Cluster expansion of a lattice gas on the stacked kagome lattice: how to share the energy among clusters

The infinite stacked kagome lattice consists of the integer points (x, y, z) with x and y not both even, with metric R² = x² + xy + y² + z². Each site has an occupation n = 0 or 1, and H = Σ V nᵢnⱼ + Σ W nᵢnⱼnₖ − Σ μ nᵢ, counting each pair once, with couplings labelled by symmetry class. W acts on every image of the equilateral triangle (1,0,0), (0,1,0), (1,1,0) (2/3 per site).

class | R² | example | pairs per site
1 | 1 | (1,0,0) to (0,1,0), Δz = 0 | 2
1′ | 1 | (1,0,0) to (1,0,1), Δz = ±1 | 1

Bound the ground-state energy per site, E₀, for (V₁, V₁′, W, μ) = (5, 5, 2, 14), (3, 2, 1, 10) and (6, 5, 1, 4).

With spatial averages θ = ⟨n⟩, P = ⟨nᵢnⱼ⟩ and T = ⟨nᵢnⱼnₖ⟩, the energy per site is E = 2V₁P₁ + V₁′P₁′ + (2/3)WT − μθ. If a cluster's energy ε averages to E over its symmetry images, then E₀ ≥ min ε. Equal shares divide each coefficient by the number of such terms in the cluster. Optimized shares, from a linear program, move weight between terms that are congruent under the lattice's symmetries. Consistent marginals also allow differences of congruent products that are not in H, which average to zero too. Every bound is checked exactly on all states. The clusters need not be nested, and a site's letter also stands for its value.

sites | cluster | terms in θ, P₁, P₁′, T | states up to symmetry
6 | a (1,0,0), b (0,1,0), c (1,1,0), d (1,0,1), e (0,1,1), f (1,1,1) | 6, 6, 3, 2 | 13
9 | a (1,0,0), b (0,1,0), c (1,1,0), d (1,0,1), e (0,1,1), f (1,1,1), g (1,0,2), k (0,1,2), l (1,1,2) | 9, 9, 6, 3 | 74
10 | a (1,0,0), b (0,1,0), c (1,1,0), d (2,1,0), e (1,2,0), f (1,0,1), g (0,1,1), k (1,1,1), l (2,1,1), m (1,2,1) | 10, 12, 5, 4 | 168
12 | a (1,0,−1), b (0,1,−1), c (1,1,−1), d (1,0,0), e (0,1,0), f (1,1,0), g (1,0,1), k (0,1,1), l (1,1,1), m (1,0,2), o (0,1,2), p (1,1,2) | 12, 12, 9, 4 | 430

The 6-site cluster can be checked by hand. The table below lists its states up to symmetry, with their sums of the terms in θ, P₁, P₁′, T, and their energies.
For (5, 5, 2, 14), equal shares for (θ, P₁, P₁′, T) are (−7/3, 5/3, 5/3, 2/3), which gives ε₁ ≥ −16/3.
For (3, 2, 1, 10), equal shares are (−5/3, 1, 2/3, 1/3), which gives ε₂ ≥ −4.
For (6, 5, 1, 4), equal shares are (−2/3, 2, 5/3, 1/3), which gives ε₃ ≥ −4/3.

abcdef | sums of its terms | 3ε₁ | 3ε₂ | 3ε₃
000000 | 0, 0, 0, 0 | 0 | 0 | 0
000001 | 1, 0, 0, 0 | −7 | −5 | −2
000011 | 2, 1, 0, 0 | −9 | −7 | 2
000111 | 3, 3, 0, 1 | −4 | −5 | 13
001001 | 2, 0, 1, 0 | −9 | −8 | 1
001010 | 2, 0, 0, 0 | −14 | −10 | −4
001011 | 3, 1, 1, 0 | −11 | −10 | 5
001110 | 3, 1, 0, 0 | −16 | −12 | 0
001111 | 4, 3, 1, 1 | −6 | −8 | 16
011011 | 4, 2, 2, 0 | −8 | −10 | 14
011101 | 4, 2, 1, 0 | −13 | −12 | 9
011111 | 5, 4, 2, 1 | −3 | −8 | 25
111111 | 6, 6, 3, 2 | 7 | −4 | 41

For (5, 5, 2, 14), take particles only where y + z ≡ 0 mod 2 (6-site cell, space group Cmmm). Its moments (θ, P₁, P₁′, T) are (1/2, 1/6, 0, 0), so E₀ ≤ −16/3. The table gives a lowest state of each cluster under equal shares, and its lower bounds. Gaps, in brackets, are relative to the ordering energy (a uniformly random configuration’s energy minus this one’s), −37/12 + 16/3 = 9/4. Consistent marginals gain nothing over optimized shares on these clusters. An entry “same” repeats the bound to its left.

sites | lowest state | equal | optimized
6 | 001110 | −16/3 | same
9 | 011100011 | −50/9 (9.9%) | −16/3
10 | 0100110010 | −28/5 (12%) | −16/3
12 | 001110001110 | −16/3 | same

So E₀ = −16/3. On 9 sites equal shares pick 011100011, which, averaged over the cluster's symmetries, gives ⟨de⟩ = 0 but ⟨ab⟩ = 1/3, although these are congruent.

For (3, 2, 1, 10), take the structure found for (5, 5, 2, 14). Its moments are (1/2, 1/6, 0, 0), so E₀ ≤ −4. Gaps, in brackets, are relative to the ordering energy, −35/12 + 4 = 13/12. Consistent marginals gain nothing over optimized shares on these clusters.

sites | lowest state | equal | optimized
6 | 001110 | −4 | same
9 | 011100011 | −38/9 (21%) | −4
10 | 1101111011 | −22/5 (37%) | −4
12 | 011100011101 | −37/9 (10%) | −4

So E₀ = −4.

For (6, 5, 1, 4), take particles only at (1,0,0), (1,1,1), with periods (2,0,0), (0,2,0), (0,0,2) (6-site cell, space group Cccm). Its moments are (1/3, 0, 0, 0), so E₀ ≤ −4/3. Gaps, in brackets, are relative to the ordering energy, 7/3 + 4/3 = 11/3. Consistent marginals gain nothing over optimized shares on these clusters.

sites | lowest state | equal | optimized
6 | 001010 | −4/3 | same
9 | 001010001 | −4/3 | same
10 | 0100110010 | −8/5 (7.3%) | −4/3
12 | 001010001010 | −4/3 | same

So E₀ = −4/3. On 10 sites equal shares pick 0100110010, which gives ⟨c⟩ = 0 but ⟨a⟩ = 1/2.

The linear programs for the two largest clusters took 0.07 s on 10 sites and 0.2 s on 12 sites.